K¹⁷⁺, 1s2p ¹P°: a two-sided bound from the variance of an open-shell trial state

Electrons 1 and 2 move around a fixed nucleus of charge 19. Their distances from it are a and b, and from each other u, and ∇ acts on the coordinates of both. E is the lowest level with orbital angular momentum 1 and odd parity whose spatial part is symmetric in 1 and 2. In units of 1/19 bohr and 361 hartree
  H = −∇²/2 + V, with V = −1/a − 1/b + 1/(19u).
The task is to bound E from both sides, without a basis set.

The configurations are |a − b| ≤ u ≤ a + b. The cosines of the triangle's angles at 1, 2 and the nucleus are c₁ = (a² + u² − b²)/(2au), c₂ = (b² + u² − a²)/(2bu) and c = (a² + b² − u²)/(2ab). States of this symmetry can be taken to be ψ = z₁F(a, b, u) + z₂F(b, a, u), where z₁ and z₂ are the electrons' z coordinates. With Δ = ∇²,
  |∇a|² = 1, |∇b|² = 1, |∇u|² = 2, ∇a·∇b = 0, ∇a·∇u = c₁, ∇b·∇u = c₂, Δa = 2/a, Δb = 2/b, Δu = 4/u.
Hψ has the same form, with F replaced by
  VF − ΔF/2 − (∂F/∂a)/a − (∂/∂u)(F(a, b, u) − F(b, a, u))/u.

Let E₊ be the next level of this symmetry, or the start of its continuum if there is none. On these states (H − E)(H − E₊) ≥ 0, as no level lies between. For a trial state with ⟨H⟩ < E₊ and variance σ² = ⟨H²⟩ − ⟨H⟩², that gives
  ⟨H⟩ − σ²/(E₊ − ⟨H⟩) ≤ E ≤ ⟨H⟩ (Temple's inequality).
E₊ may be replaced by a proved lower bound that is still above ⟨H⟩, but not by a variational estimate, which is too high. So first bound E₊ from below.

Leaving out the repulsion can only lower each level. In what is left, K = −∇²/2 − 1/a − 1/b, the electrons move independently in hydrogen-like orbitals of energy −1/(2n²). Its lowest states of this symmetry are 1s2p, 1s3p, 1s4p and so on, so this alone gives E₊ ≥ −5/9 ≈ −0.556. From here on, proved bounds are rounded outwards at each step, starting from unrounded values. The final window comes from the printed bounds, as does its share of the binding energy, which is rounded up.

To keep part of the repulsion, use Bazley's projection. For orthonormal states |i⟩ and the matrix U with entries ⟨i|u|j⟩, Cauchy–Schwarz gives 1/u ≥ Σ|i⟩(U⁻¹)ᵢⱼ⟨j|. Take the N lowest states of K. Then H is above an operator that is K + U⁻¹/19 on their span, and K on the rest.
  state | level of K | its row of U, up to the diagonal
  1s2p | −5/8 | 5.1083
  1s3p | −5/9 | −1.7717, 12.5821
E₊ is at least the smaller of the N × N matrix's second eigenvalue and the first level of K that is left out.
  N | second eigenvalue | first level left out
  2 | −0.552 | −0.532
With the exact U, N = 2 proves E₊ ≥ −0.552.

Now take F = P exp(−S), with S = αa + βb, where α < β, so that electron 1 is the outer one. Then
  VF − ΔF/2 = (WP + ∇S·∇P − ΔP/2) exp(−S), with W = V + ΔS/2 − |∇S|²/2 = (α − 1)/a + (β − 1)/b + 1/(19u) − α²/2 − β²/2.
The variance is the squared norm of (H − ⟨H⟩)ψ for a normalized ψ. Minimizing σ² itself can drift to the higher, more diffuse levels, where it is smaller. A large variational calculation, which is no part of the proof, puts E near e = −0.612 (computed), so minimize ⟨(H − e)²⟩ = σ² + (⟨H⟩ − e)² instead.
Each round shows how much of the variance lies in a few regions, which are set from that calculation, but chooses its term by scanning a fixed list of 38 terms for P. Any that push α too low or above 0.94β are set aside. The best of the rest, one of the next four and a few drawn at random are shortlisted and optimized more precisely, and the best of them is kept. The tables leave out near-ties with it. For each state that is kept, P is optimized again after S is rounded. These rounds are only computed, and the last state is then treated rigorously.

The outer orbital has no radial nodes, so start with S = 0.47a + b and P = 1.
Then ⟨H⟩ ≈ −0.611727 and σ² ≈ 5.2×10⁻⁵. Temple's correction is about 5.2×10⁻⁵/0.060 ≈ 8.7×10⁻⁴.

Round 1. Of six regions, which may overlap, those with the most variance are:
  region | probability | share of σ²
  u < 2.5 | 11% | 86%
  max(a, b) < 2.5 | 8% | 64%
  c > 0.9 | 6% | 71%
Some shortlisted terms have these values of ∇S·∇g − Δg/2:
  g = 1/(3 + a + b): 1/(a(3 + a + b)²) + 1/(b(3 + a + b)²) − α/(3 + a + b)² − β/(3 + a + b)² − 2/(3 + a + b)³
  g = u/(6 + u): −2/(u(6 + u)) + αc₁/(6 + u) + βc₂/(6 + u) + 4/(6 + u)² − αuc₁/(6 + u)² − βuc₂/(6 + u)² − 2u/(6 + u)³
With all the parameters optimized again for each shortlisted term:
  term | its coefficient | ⟨(H − e)²⟩
  bu/(3 + a + b)² | 0.21 | 2.59×10⁻⁵
  1/(3 + a + b) | no gain (meaning under about 1%)
  (a − b)²/(3 + a + b)² | no gain
  u/(6 + u) | 0.12 | 1.11×10⁻⁵
  (a² + b² − u²)/(3 + a + b) | −0.0025 | 4.89×10⁻⁵
Keep u/(6 + u). Rounded, S = 0.482a + b and P = 1 + 0.12u/(6 + u).
Then ⟨H⟩ ≈ −0.611737 and σ² ≈ 1.1×10⁻⁵. Temple's correction is about 1.1×10⁻⁵/0.060 ≈ 1.8×10⁻⁴.

Round 2. Of six regions, which may overlap, those with the most variance are:
  region | probability | share of σ²
  u < 2.5 | 11% | 49%
  max(a, b) < 2.5 | 8% | 35%
  c > 0.9 | 6% | 35%
Some shortlisted terms have these values of ∇S·∇g − Δg/2:
  g = a²u: −2a²/u − 3u − 2ac₁ + 2αau + αa²c₁ + βa²c₂
With all the parameters optimized again for each shortlisted term:
  term | its coefficient | ⟨(H − e)²⟩
  a²u | no gain
  (a² + b² − u²)/(3 + a + b) | 0.0034 | 7.52×10⁻⁶
  (a² + b² − u²)/(3 + a + b)³ | 0.31 | 5.25×10⁻⁶
  (a − b)/(6 + u) | 0.049 | 8.83×10⁻⁶
  (a − b)²/(6 + u) | 0.0036 | 1.00×10⁻⁵
Keep (a² + b² − u²)/(3 + a + b)³. Rounded, S = 0.483a + 1.0005b and P = 1 + 0.16u/(6 + u) + 0.3(a² + b² − u²)/(3 + a + b)³.
Then ⟨H⟩ ≈ −0.6117411 and σ² ≈ 5.2×10⁻⁶. Temple's correction is about 5.2×10⁻⁶/0.060 ≈ 8.7×10⁻⁵.

Round 3. Of six regions, which may overlap, those with the most variance are:
  region | probability | share of σ²
  u < 2.5 | 11% | 54%
  max(a, b) < 2.5 | 8% | 41%
  c > 0.9 | 6% | 18%
Some shortlisted terms have these values of ∇S·∇g − Δg/2:
  g = b: β − 1/b
  g = a²: 2αa − 3
With all the parameters optimized again for each shortlisted term:
  term | its coefficient | ⟨(H − e)²⟩
  (a² + b² − u²)/(3 + a + b) | no gain
  b | −0.030 | 4.45×10⁻⁶
  a² | 0.0013 | 3.31×10⁻⁶
Keep a². Rounded, S = 0.49a + 1.0005b and P = 1 + 0.16u/(6 + u) + 0.3(a² + b² − u²)/(3 + a + b)³ + 0.0012a².
Then ⟨H⟩ ≈ −0.6117498 and σ² ≈ 3.3×10⁻⁶. Temple's correction is about 3.3×10⁻⁶/0.060 ≈ 5.5×10⁻⁵.

Round 4. Of six regions, which may overlap, those with the most variance are:
  region | probability | share of σ²
  u < 2.5 | 11% | 57%
  max(a, b) < 2.5 | 8% | 39%
  c > 0.9 | 6% | 23%
Some shortlisted terms have these values of ∇S·∇g − Δg/2:
  g = abu: −2ab/u − au/b − bu/a − ac₂ − bc₁ + αbu + βau + αabc₁ + βabc₂
  g = b²/(3 + a + b): −3/(3 + a + b) + 2βb/(3 + a + b) + b²/(a(3 + a + b)²) + 3b/(3 + a + b)² − αb²/(3 + a + b)² − βb²/(3 + a + b)² − 2b²/(3 + a + b)³
  g = b²: 2βb − 3
With all the parameters optimized again for each shortlisted term:
  term | its coefficient | ⟨(H − e)²⟩
  abu | 0.000012 | 3.21×10⁻⁶
  b²/(3 + a + b) | −0.0054 | 2.90×10⁻⁶
  b² | −0.00038 | 3.08×10⁻⁶
  (a − b)/(6 + u) | 0.037 | 2.35×10⁻⁶
Keep (a − b)/(6 + u). Rounded, S = 0.496a + 0.997b and P = 1 + 0.16u/(6 + u) + 0.2(a² + b² − u²)/(3 + a + b)³ + 0.0016a² + 0.041(a − b)/(6 + u).
Then ⟨H⟩ ≈ −0.6117504 and σ² ≈ 2.4×10⁻⁶. Temple's correction is about 2.4×10⁻⁶/0.060 ≈ 4.0×10⁻⁵.

Round 5. Of six regions, which may overlap, those with the most variance are:
  region | probability | share of σ²
  u < 2.5 | 11% | 49%
  min(a, b) < 0.5 | 8% | 25%
  max(a, b) < 2.5 | 8% | 34%
Some shortlisted terms have these values of ∇S·∇g − Δg/2:
  g = ab: −a/b − b/a + αb + βa
  g = a: α − 1/a
  g = b/(3 + a + b): −1/(b(3 + a + b)) + β/(3 + a + b) + 2/(3 + a + b)² + b/(a(3 + a + b)²) − αb/(3 + a + b)² − βb/(3 + a + b)² − 2b/(3 + a + b)³
With all the parameters optimized again for each shortlisted term:
  term | its coefficient | ⟨(H − e)²⟩
  (a − b)²/(3 + a + b)² | −0.0064 | 2.21×10⁻⁶
  ab | −0.00095 | 1.70×10⁻⁶
  bu/(3 + a + b)² | 0.048 | 1.62×10⁻⁶
  a²u | −0.000014 | 2.26×10⁻⁶
  a | 0.050 | 1.76×10⁻⁶
  b/(3 + a + b) | 0.038 | 1.55×10⁻⁶
Keep b/(3 + a + b). Rounded, S = 0.5a + 0.998b and P = 1 + 0.16u/(6 + u) + 0.16(a² + b² − u²)/(3 + a + b)³ + 0.002a² + 0.078(a − b)/(6 + u) + 0.04b/(3 + a + b).
Then ⟨H⟩ ≈ −0.6117498 and σ² ≈ 1.5×10⁻⁶. Temple's correction is about 1.5×10⁻⁶/0.060 ≈ 2.5×10⁻⁵.

Round 6. Of six regions, which may overlap, those with the most variance are:
  region | probability | share of σ²
  u < 2.5 | 11% | 42%
  max(a, b) < 2.5 | 8% | 35%
  max(a, b) > 8 | 13% | 19%
Some shortlisted terms have these values of ∇S·∇g − Δg/2:
  g = au²: −6a − u²/a − 2uc₁ + αu² + 2αauc₁ + 2βauc₂
  g = u: −2/u + αc₁ + βc₂
  g = a³: 3αa² − 6a
With all the parameters optimized again for each shortlisted term:
  term | its coefficient | ⟨(H − e)²⟩
  au² | 0.0000061 | 1.50×10⁻⁶
  u | 0.0033 | 1.19×10⁻⁶
  (a − b)²/(3 + a + b)² | 0.0067 | 1.47×10⁻⁶
  (a − b)²/(6 + u) | 0.0013 | 1.50×10⁻⁶
  a³ | −0.00011 | 9.70×10⁻⁷
  u/(3 + a + b)² | −0.077 | 1.43×10⁻⁶
Keep a³. Rounded, S = 0.505a + 0.998b and P = 1 + 0.16u/(6 + u) + 0.15(a² + b² − u²)/(3 + a + b)³ + 0.0037a² + 0.079(a − b)/(6 + u) + 0.04b/(3 + a + b) − 0.00012a³.
Then ⟨H⟩ ≈ −0.61175253 and σ² ≈ 9.3×10⁻⁷. Temple's correction is about 9.3×10⁻⁷/0.060 ≈ 1.6×10⁻⁵.

Round 7. Of six regions, which may overlap, those with the most variance are:
  region | probability | share of σ²
  u < 2.5 | 11% | 43%
  max(a, b) < 2.5 | 8% | 29%
  c > 0.9 | 6% | 22%
Some shortlisted terms have these values of ∇S·∇g − Δg/2:
  g = 1/(3 + a + b)²: 2/(a(3 + a + b)³) + 2/(b(3 + a + b)³) − 2α/(3 + a + b)³ − 2β/(3 + a + b)³ − 6/(3 + a + b)⁴
With all the parameters optimized again for each shortlisted term:
  term | its coefficient | ⟨(H − e)²⟩
  (a − b)²/(3 + a + b)² | 0.0052 | 9.25×10⁻⁷
  (a² + b² − u²)/(3 + a + b) | −0.0014 | 8.16×10⁻⁷
  u²/(3 + a + b) | 0.0024 | 6.01×10⁻⁷
  1/(3 + a + b)² | 0.10 | 9.35×10⁻⁷
Keep u²/(3 + a + b). Rounded, S = 0.508a + 0.9966b and P = 1 + 0.16u/(6 + u) + 0.2(a² + b² − u²)/(3 + a + b)³ + 0.0036a² + 0.11(a − b)/(6 + u) + 0.054b/(3 + a + b) − 0.0001a³ + 0.0024u²/(3 + a + b).
Then ⟨H⟩ ≈ −0.61175318 and σ² ≈ 5.6×10⁻⁷. Temple's correction is about 5.6×10⁻⁷/0.060 ≈ 9.3×10⁻⁶.

Round 8. Of six regions, which may overlap, those with the most variance are:
  region | probability | share of σ²
  u < 2.5 | 11% | 49%
  max(a, b) < 2.5 | 8% | 35%
  c > 0.9 | 6% | 26%
Some shortlisted terms have these values of ∇S·∇g − Δg/2:
  g = bu²: −6b − u²/b − 2uc₂ + βu² + 2αbuc₁ + 2βbuc₂
  g = bu: −2b/u − u/b − c₂ + βu + αbc₁ + βbc₂
With all the parameters optimized again for each shortlisted term:
  term | its coefficient | ⟨(H − e)²⟩
  (a − b)²/(6 + u) | 0.0017 | 5.27×10⁻⁷
  bu² | −0.000026 | 4.78×10⁻⁷
  ab | −0.00082 | 4.03×10⁻⁷
  a | no gain
  bu | −0.00027 | 5.56×10⁻⁷
  u/(3 + a + b)² | −0.032 | 5.82×10⁻⁷
Keep ab. Rounded, S = 0.511a + 0.99b and P = 1 + 0.155u/(6 + u) + 0.16(a² + b² − u²)/(3 + a + b)³ + 0.004a² + 0.13(a − b)/(6 + u) + 0.037b/(3 + a + b) − 0.00011a³ + 0.0026u²/(3 + a + b) − 0.0008ab.
Then ⟨H⟩ ≈ −0.61175329 and σ² ≈ 3.5×10⁻⁷. Temple's correction is about 3.5×10⁻⁷/0.060 ≈ 5.8×10⁻⁶.
One more round still finds a gain, but only eight were planned, so stop here.

For the last state kept, quadrature with rigorous error bounds gives ⟨H⟩ ≈ −0.611753291 and σ² ≤ 3.49×10⁻⁷. Temple's correction is at most 3.49×10⁻⁷/0.0597 ≤ 5.85×10⁻⁶, which proves −0.61175915 ≤ E ≤ −0.61175329.

The window is 5.9×10⁻⁶ wide, at most 5.3×10⁻⁵ of the binding energy below the continuum at −0.5.